Six s and d bosons between the U(5), O(6) and SU(3) limits: the lowest L = 0 level

In the interacting boson model of a nucleus, six bosons occupy one s and five d states. With n_d the number of d bosons, d̃_m = (−1)^m d_(−m) and T_k = [d† × d̃] coupled to rank k,
H = 50 n_d − Q·Q + n_d², Q = d†s + s†d̃ − 0.8 (√7/2) T₂,
in units of the quadrupole strength. Bound E, the lowest energy with angular momentum L = 0.

After allowing for any numerical error, bounds are rounded outwards (lower ones down, upper ones up), and gaps come from the printed numbers. In the pair matrices, diagonal elements are rounded down, and the others away from zero.

Q = 0.2 Q′ + 0.8 Q″ mixes generators of O(6) and SU(3), so Q·Q = 0.2 Q′·Q′ + 0.8 Q″·Q″ − 0.28 T₂·T₂. In the labels σ of O(6) and τ of O(5), Q′·Q′ = σ(σ + 4) − τ(τ + 3), while Q″·Q″ = C/2 − 3L(L + 1)/8 with the SU(3) Casimir C = λ² + μ² + λμ + 3λ + 3μ, and T₂·T₂ = [4n_d(n_d + 5) − 4τ(τ + 3) + L(L + 1)]/14. So at L = 0, H = f − 0.2 σ(σ + 4) − 0.4 C, with f = 50.4 n_d + 1.08 n_d² + 0.12 τ(τ + 3), and E is at least the sum of the parts' minima. This L allows τ = 0, 3, 6 with n_d = τ, τ + 2, …, and f is least at n_d = 0, τ = 0. With σ ≤ 6 and C ≤ 12·15 (at λ = 12, μ = 0), E ≥ 0 − 12 − 72 ≥ −84.00. The first two parts both conserve τ, and together are tridiagonal in n_d, since σ(σ + 4) = 6·10 − P†P with P = d̃·d̃ − s². At τ = 0 the diagonal is (−6, 97.52, 212.88, 340.08) and the off-diagonal −0.2·(√300, √336, √108), with no eigenvalue below −6.12. Next, τ = 3 has none below 152.23 and τ = 6 none below 335.76. So E ≥ −6.12 − 72 ≥ −78.12.

H is also a sum over 15 pairs, once one-body terms are shared among 5 partners. On the pair states (s², d²) of spin 0, (sd, d²) of spin 2 and d² of spin 4, the pair Hamiltonian, rounded so that its lowest eigenvalues can only fall, is [−2, −4.4722; −4.4722, 19.312], [6.776, 2.9934; 2.9934, 22.032] and 20.912, with lowest eigenvalues ≥ −2.9005, 6.2096 and 20.912. So E ≥ 15·(−2.9005) ≥ −43.51. Fixing ⟨L·L⟩ = 0 gives −36.93. That optimum is no state, since its unrounded moments give ⟨T₃·T₃⟩ ≈ −0.24.

Squares of one-body operators can't be negative, so they can be subtracted from H first, as can any multiple of L·L, which vanishes in this sector. The best choice, rounded, is O₁†·O₁ + 2.009 L·L, with O₁ = −0.25 d†s + 2.29 s†d̃ + 0.28 (√7/2) T₂. The pair matrices become [−2.125, −1.9119; −1.9119, 36.1714], [−2.0802, 1.9248; 1.9248, 27.1706] and −2.2126, with lowest eigenvalues ≥ −2.2203, −2.2064 and −2.2126. So E ≥ 15·(−2.2203) ≥ −33.31. Unrounded, the bound is −33.30. Reoptimized, it falls to −34.83 without the squares of rank 2, while any other one kind can be left out to these digits.

The lowest L = 0 states of the three symmetry limits, and diagonalization (48 states), give upper bounds. The relaxations' moments are uncertified.
source | bound on E | ⟨n_d⟩ | ⟨n_d²⟩ | ⟨Q·Q⟩
U(5) vibrator | ≤ −29.99 | 0 | 0 | 30.00
O(6) γ-soft rotor | ≤ 48.09 | 2.14 | 6.43 | 65.49
SU(3) rotor | ≤ 117.02 | 3.64 | 14.81 | 79.62
diagonalization | ≤ −33.27 | 0.07 | 0.15 | 36.99
with squares (30 ms) | ≥ −33.30 | 0.07 | 0.15 | 37.09
pairs and L·L (20 ms) | ≥ −36.93 | 0.12 | 0.72 | 43.66
So −33.30 ≤ E ≤ −33.27, with the lower bound from the unrounded squares, which aren't printed. Relative to the quadrupole energy 36.99, the gaps are 137% for the separate Casimirs, 121% for the tridiagonal bound, 9.9% for pairs with ⟨L·L⟩ fixed and 0.081% with squares.

Two lower bounds and the upper bound, for even L up to 8:
L | tridiagonal | with squares | E ≤
0 | −78.12 | −33.30 | −33.27
2 | −26.23 | −21.17 | 10.00
4 | 31.04 | 8.32 | 58.87
6 | 93.67 | 57.47 | 113.64
8 | 161.66 | 124.89 | 174.38
E(2) − E(0) lies between 12.10 and 43.30, and the ratio [E(4) − E(0)]/[E(2) − E(0)] between 1.48 and 7.62.